Energy bounds for the spin-1 XXZ chain with bonds from the substitution A → AB, B → BABB

An infinite chain has spins Sₙ of length 1 (ħ = 1). A bond of type A adds SˣₙSˣₙ₊₁ + SʸₙSʸₙ₊₁ + 0.5 SᶻₙSᶻₙ₊₁ to H, and one of type B adds −0.5 (SˣₙSˣₙ₊₁ + SʸₙSʸₙ₊₁) − 0.25 SᶻₙSᶻₙ₊₁. The letters are those of the infinite word that A → AB, B → BABB generates. Bound the ground-state energy per site, e.

Bounds are rounded outwards (lower ones down, upper ones up). Gaps come from the printed bounds.

The word begins ABBABBBABBABBABBBABBBABB. The letter counts transform by [[1, 1], [1, 3]], with leading eigenvalue 2 + √2, so A and B have frequencies (2 − √2)/2 and √2/2. Counting longer words in the substituted ones gives theirs likewise. Share each term equally among the windows of three spins that hold it. H is the sum of the windows' operators, so e is at least the mean of their lowest levels.

bonds | frequency | operator | lowest level
AB | (2 − √2)/2 | 0.5 (Sˣ₁Sˣ₂ + Sʸ₁Sʸ₂) + 0.25 Sᶻ₁Sᶻ₂ − 0.25 (Sˣ₂Sˣ₃ + Sʸ₂Sʸ₃) − 0.125 Sᶻ₂Sᶻ₃ | −1
BA | (2 − √2)/2 | −0.25 (Sˣ₁Sˣ₂ + Sʸ₁Sʸ₂) − 0.125 Sᶻ₁Sᶻ₂ + 0.5 (Sˣ₂Sˣ₃ + Sʸ₂Sʸ₃) + 0.25 Sᶻ₂Sᶻ₃ | −1
BB | −1 + √2 | −0.25 (Sˣ₁Sˣ₂ + Sʸ₁Sʸ₂) − 0.125 Sᶻ₁Sᶻ₂ − 0.25 (Sˣ₂Sˣ₃ + Sʸ₂Sʸ₃) − 0.125 Sᶻ₂Sᶻ₃ | (1 − √97)/16 ≈ −0.5531

So e ≥ −0.8149.

On four spins equal shares give −0.7956. Shares may depend on the word, if they still add up along the chain. These optimized and rounded ones do better:

bonds | frequency | operator | lowest level
ABB | (2 − √2)/2 | −0.05 (Sˣ₃Sˣ₄ + Sʸ₃Sʸ₄) − 0.05 Sᶻ₃Sᶻ₄ | −0.05
BAB | (2 − √2)/2 | −0.45 (Sˣ₁Sˣ₂ + Sʸ₁Sʸ₂) − 0.2 Sᶻ₁Sᶻ₂ + Sˣ₂Sˣ₃ + Sʸ₂Sʸ₃ + 0.5 Sᶻ₂Sᶻ₃ − 0.45 (Sˣ₃Sˣ₄ + Sʸ₃Sʸ₄) − 0.2 Sᶻ₃Sᶻ₄ | −2.3225
BBA | (2 − √2)/2 | −0.05 (Sˣ₁Sˣ₂ + Sʸ₁Sʸ₂) − 0.05 Sᶻ₁Sᶻ₂ | −0.05
BBB | (−4 + 3√2)/2 | −0.05 (Sˣ₁Sˣ₂ + Sʸ₁Sʸ₂) − 0.05 Sᶻ₁Sᶻ₂ − 0.4 (Sˣ₂Sˣ₃ + Sʸ₂Sʸ₃) − 0.15 Sᶻ₂Sᶻ₃ − 0.05 (Sˣ₃Sˣ₄ + Sʸ₃Sʸ₄) − 0.05 Sᶻ₃Sᶻ₄ | −0.5585

So e ≥ −0.7773.

On five spins equal shares give −0.7843. These optimized and rounded ones do better:

bonds | frequency | operator | lowest level
ABBA | 3 − 2√2 | 0.02 (Sˣ₁Sˣ₂ + Sʸ₁Sʸ₂) − 0.02 (Sˣ₂Sˣ₃ + Sʸ₂Sʸ₃) − 0.02 Sᶻ₂Sᶻ₃ − 0.02 (Sˣ₃Sˣ₄ + Sʸ₃Sʸ₄) − 0.02 Sᶻ₃Sᶻ₄ + 0.02 (Sˣ₄Sˣ₅ + Sʸ₄Sʸ₅) | −0.0888
ABBB | (−4 + 3√2)/2 | 0.02 (Sˣ₁Sˣ₂ + Sʸ₁Sʸ₂) − 0.04 (Sˣ₂Sˣ₃ + Sʸ₂Sʸ₃) − 0.24 (Sˣ₃Sˣ₄ + Sʸ₃Sʸ₄) − 0.16 Sᶻ₃Sᶻ₄ + 0.03 Sᶻ₄Sᶻ₅ | −0.3282
BABB | (2 − √2)/2 | −0.2 (Sˣ₁Sˣ₂ + Sʸ₁Sʸ₂) − 0.12 Sᶻ₁Sᶻ₂ + 0.48 (Sˣ₂Sˣ₃ + Sʸ₂Sʸ₃) + 0.24 Sᶻ₂Sᶻ₃ − 0.26 (Sˣ₃Sˣ₄ + Sʸ₃Sʸ₄) − 0.14 Sᶻ₃Sᶻ₄ − 0.02 (Sˣ₄Sˣ₅ + Sʸ₄Sʸ₅) + 0.03 Sᶻ₄Sᶻ₅ | −1.1535
BBAB | (2 − √2)/2 | −0.02 (Sˣ₁Sˣ₂ + Sʸ₁Sʸ₂) + 0.04 Sᶻ₁Sᶻ₂ − 0.26 (Sˣ₂Sˣ₃ + Sʸ₂Sʸ₃) − 0.14 Sᶻ₂Sᶻ₃ + 0.48 (Sˣ₃Sˣ₄ + Sʸ₃Sʸ₄) + 0.26 Sᶻ₃Sᶻ₄ − 0.2 (Sˣ₄Sˣ₅ + Sʸ₄Sʸ₅) − 0.13 Sᶻ₄Sᶻ₅ | −1.1617
BBBA | (−4 + 3√2)/2 | 0.02 Sᶻ₁Sᶻ₂ − 0.22 (Sˣ₂Sˣ₃ + Sʸ₂Sʸ₃) − 0.16 Sᶻ₂Sᶻ₃ − 0.04 (Sˣ₃Sˣ₄ + Sʸ₃Sʸ₄) − 0.02 Sᶻ₃Sᶻ₄ + 0.02 (Sˣ₄Sˣ₅ + Sʸ₄Sʸ₅) | −0.2998

So e ≥ −0.7696.

From above, cut the chain into blocks in symmetrized ground states, so that cut bonds average to zero. For example, open blocks have ground energies −1.686 for A, −0.593 for B, −2.530 for ABB, −2.415 for BAB and −1.625 for BBB. Optimized cuts give e ≤ −0.565 for blocks of up to 2 spins, −0.658 for 4, −0.690 for 6, −0.707 for 8 and −0.715 for 10. With up to six, the main blocks are ABBAB (21% of the spins), BBABB (18%) and ABBBA (17%). After 5 substitutions A and B become blocks of 232 and 560 spins that tile the chain with the frequencies of A and B. On them, matrix-product states of bond dimension 16 have energies of at most −174.12 and −420.58, so the mean energy over the mean length gives e ≤ −0.750.

In the optimized lower bounds below, each window may pass to the next any operator on their common spins, which can beat the shares printed above. A gap is the distance to −0.750, as a fraction of |e| ≈ 0.750.

spins | words | equal shares | gap | optimized | gap | time
3 | 3 | −0.8149 | 8.7% | −0.803 | 7.1% | 0.3 s
4 | 4 | −0.7956 | 6.1% | −0.776 | 3.5% | 0.9 s
5 | 5 | −0.7843 | 4.6% | −0.766 | 2.1% | 7 s

Hence −0.766 ≤ e ≤ −0.750. The lower bound comes from the optimized windows of five spins in this table, by a separate certificate that is not printed.